Three-spin clusters in a Heisenberg magnet on the infinite honeycomb bilayer

Site i has spin sᵢ and spin vector Sᵢ (ħ = 1), for which its name also stands. Letters name the sites of a cell, subscripts give the cell's coordinates, and H is the sum of h over all translations. Enclose the ground-state energy per cell, e₀, for
  (a) h = a₀₀·b₀₀ + a₁₀·b₀₀ + a₀₁·b₀₀ + c₀₀·d₀₀ + c₁₀·d₀₀ + c₀₁·d₀₀ + 4a₀₀·c₀₀ + 4b₀₀·d₀₀, with all spins 1/2
  (b) h = −a₀₀·b₀₀ − a₁₀·b₀₀ − a₀₁·b₀₀ − c₀₀·d₀₀ − c₁₀·d₀₀ − c₀₁·d₀₀ + 4a₀₀·c₀₀ + 4b₀₀·d₀₀, with all spins 1/2

Bounds are rounded outwards (lower ones down, upper ones up). Percentages come from the rounded numbers as printed.

(a) Giving each term its own lowest eigenvalue, e₀ ≥ −21/2. On the doublets of three spins ½, the swaps 2Sᵢ·Sⱼ + ½ act as reflections in mirrors 60° apart. So a cluster with couplings u, v, w has the levels −(u + v + w)/4 ± R/2, with R² = u² + v² + w² − uv − uw − vw, and a quartet at (u + v + w)/4. Translates of a term count as the same term. Split h into these parts:
  a₀₀·b₀₀ + (4/3)b₀₀·d₀₀ has R² = 1 + 16/9 − 4/3 = 13/9, minimum −7/12 − √13/6
  (4/3)b₀₀·d₀₀ + c₀₀·d₀₀ has R² = 16/9 + 1 − 4/3 = 13/9, minimum −7/12 − √13/6
  (4/3)b₀₀·d₀₀ + d₀₀·c₁₀ has R² = 13/9, minimum −7/12 − √13/6
  b₀₀·a₁₀ + (4/3)a₁₀·c₁₀ has R² = 13/9, minimum −7/12 − √13/6
  b₀₀·a₀₁ + (4/3)a₀₁·c₀₁ has R² = 13/9, minimum −7/12 − √13/6
  d₀₀·c₀₁ + (4/3)a₀₁·c₀₁ has R² = 13/9, minimum −7/12 − √13/6
The shared terms add up: 4/3 + 4/3 + 4/3 = 4 for b₀₀·d₀₀, a₀₀·c₀₀. So e₀ ≥ −7/2 − √13 ≥ −7.1056.

For an upper bound, take the state, repeated in every cell, with
  the singlets a₀₀·c₀₀ = b₀₀·d₀₀ = −3/4
A bond between separate factors of the state gives ⟨Sᵢᶻ⟩⟨Sⱼᶻ⟩. This gives ⟨h⟩ = 4·(−3/4) + 4·(−3/4) = −6.

Hence −7.1056 ≤ e₀ ≤ −6, a gap of 18% of the trial energy's depth below the spectrum's mean (at 0).

(b) Term by term, e₀ ≥ −15/2. Split h into these parts:
  −a₀₀·b₀₀ + (4/3)a₀₀·c₀₀ has R² = 1 + 16/9 + 4/3 = 37/9, minimum −1/12 − √37/6
  (4/3)b₀₀·d₀₀ − c₀₀·d₀₀ has R² = 16/9 + 1 + 4/3 = 37/9, minimum −1/12 − √37/6
  (4/3)b₀₀·d₀₀ − d₀₀·c₁₀ has R² = 37/9, minimum −1/12 − √37/6
  (4/3)b₀₀·d₀₀ − b₀₀·a₀₁ has R² = 37/9, minimum −1/12 − √37/6
  −b₀₀·a₁₀ + (4/3)a₁₀·c₁₀ has R² = 37/9, minimum −1/12 − √37/6
  −d₀₀·c₀₁ + (4/3)a₀₁·c₀₁ has R² = 37/9, minimum −1/12 − √37/6
Here 4/3 + 4/3 + 4/3 = 4 for a₀₀·c₀₀, b₀₀·d₀₀. So e₀ ≥ −1/2 − √37 ≥ −6.5828.

For an upper bound, take the state, repeated in every cell, with
  the singlets a₀₀·c₀₀ = b₀₀·d₀₀ = −3/4
This gives ⟨h⟩ = 4·(−3/4) + 4·(−3/4) = −6.

Hence −6.5828 ≤ e₀ ≤ −6, a gap of 9.7% of the trial energy's depth below the spectrum's mean (at 0).